A two-dimensional donor in a lens-shaped cavity and an electric field

Hard parabolas keep an electron to r + z < 6 and r − z < 12, with H = −½∇² − 1/r − 0.05z, in effective atomic units. Enclose E, the lowest level that is odd in y, in the continuum (y, z) plane.

Bounds are rounded outwards (lower ones down, upper ones up), as are the least and greatest ratios before they are added. Gaps come from the printed numbers.

The cavity runs from z = −6 to 3, so the free atom gives E ≥ −2/9 − 0.15.

With ξ = r + z, η = r − z and ψ = y f(ξ)g(η), r(H − ε)ψ/ψ = α(ξ) + β(η) − 1, where
  αf = −ξf″ − 1.5f′ + (−0.0125ξ² − ½εξ)f,
  βg = −ηg″ − 1.5g′ + (0.0125η² − ½εη)g.
For positive f and g that vanish at the wall, min α + min β ≥ 1 proves E ≥ ε, and max α + max β ≤ 1 proves E ≤ ε, since (H − ε)ψ/ψ then has one sign (Barta). Put ξ = 6t in f and η = 12t in g, with derivatives in t from now on. When a quotient's numerator and denominator are expanded in t^j(1 − t)^(n − j), it is a weighted mean of the ratios of their coefficients.

At ε = −0.2:
  αf = −(1/6)t f″ − 0.25f′ + (0.6t − 0.45t²)f, and a finite α needs f″(1) = −(3/2)f′(1),
  f = (1 − t)(9 − 9t + 6t² − 2t³) = 9 − 18t + 15t² − 8t³ + 2t⁴,
  α = (4.5 − 2.6t − 3.45t² + 7.65t³ − 3.9t⁴ + 0.9t⁵)/(9 − 9t + 6t² − 2t³),
  with ratios 4.5/9 ≈ 0.500, 19.9/36 ≈ 0.553, 31.15/60 ≈ 0.519, 26.7/52 ≈ 0.513, 13.15/23 ≈ 0.572, 3.1/4 ≈ 0.775.
  βg = −(1/12)t g″ − 0.125g′ + (1.2t + 1.8t²)g, and a finite β needs g″(1) = −(3/2)g′(1),
  g = (1 − t)(78 − 246t + 336t² − 238t³ + 85t⁴ − 11t⁵) = 78 − 324t + 582t² − 574t³ + 323t⁴ − 96t⁵ + 11t⁶,
  β = (40.5 − 108.4t + 145.45t² − 223.85t³ + 354.95t⁴ − 326.4t⁵ + 139.8t⁶ − 19.8t⁷)/(78 − 246t + 336t² − 238t³ + 85t⁴ − 11t⁵),
  with ratios 40.5/78 ≈ 0.519, 175.1/300 ≈ 0.584, 345.55/498 ≈ 0.694, 294.9/482 ≈ 0.612, 163.55/303 ≈ 0.540, 74.35/124 ≈ 0.600, 16.8/31 ≈ 0.542, 2.25/4 ≈ 0.563.
Since 0.50 + 0.51 > 1, E ≥ −0.2.

At ε = −0.1:
  αf = −(1/6)t f″ − 0.25f′ + (0.3t − 0.45t²)f,
  f = (1 − t)(8 − 5t + t²) = 8 − 13t + 6t² − t³,
  α = (3.25 + 0.65t − 5.1t² + 2.55t³ − 0.45t⁴)/(8 − 5t + t²),
  with ratios 3.25/8 ≈ 0.4063, 13.65/27 ≈ 0.5056, 16.35/34 ≈ 0.4809, 7.3/19 ≈ 0.3842, 0.9/4 ≈ 0.2250.
  3βg = −0.25t g″ − 0.375g′ + (1.8t + 5.4t²)g,
  g = (1 − t)(53 − 149t + 183t² − 115t³ + 35t⁴ − 3t⁵) = 53 − 202t + 332t² − 298t³ + 150t⁴ − 38t⁵ + 3t⁶,
  β = (75.75 − 243.85t + 461t² − 707.2t³ + 810.45t⁴ − 558t⁵ + 183.6t⁶ − 16.2t⁷)/[3(53 − 149t + 183t² − 115t³ + 35t⁴ − 3t⁵)],
  with ratios 75.75/159 ≈ 0.4764, 286.4/666 ≈ 0.4300, 588.65/1206 ≈ 0.4881, 591.3/1260 ≈ 0.4693, 365.9/840 ≈ 0.4356, 173.15/360 ≈ 0.4810, 42.3/93 ≈ 0.4548, 5.55/12 ≈ 0.4625.
Since 0.506 + 0.489 < 1, E ≤ −0.1.

Polynomials fitted to flatten α and β do better, and are checked exactly. Numerical solutions guide the fits and each ε. The ranges are taken at ε ≈ E, and gaps are relative to the free level's binding 2/9. Degrees 2 and 3 gave no enclosure.
degree | range of α | range of β | lower | upper | relative gap | seconds
4 | 0.035 | 0.31 | −0.36 | −0.03 | 1.5 | 0.2
6 | 6.2e-4 | 0.0041 | −0.1519 | −0.1486 | 0.015 | 0.2
8 | 6.7e-6 | 6.3e-4 | −0.15052 | −0.15014 | 0.0017 | 0.1
11 | 4.4e-9 | 2.0e-6 | −0.1503505 | −0.1503492 | 5.9e-6 | 0.2
15 | 1.0e-13 | 7.8e-10 | −0.15034982564 | −0.15034982518 | 2.1e-9 | 0.3
α and β approach the separation constants 0.4867 and 0.5133 (uncertified).

Varying the limit on r + z:
limit on r + z | lower | upper
4.2 | −0.04848 | −0.04847
5.4 | −0.12548 | −0.12547
6 | −0.15035 | −0.15034
8.4 | −0.20657 | −0.20656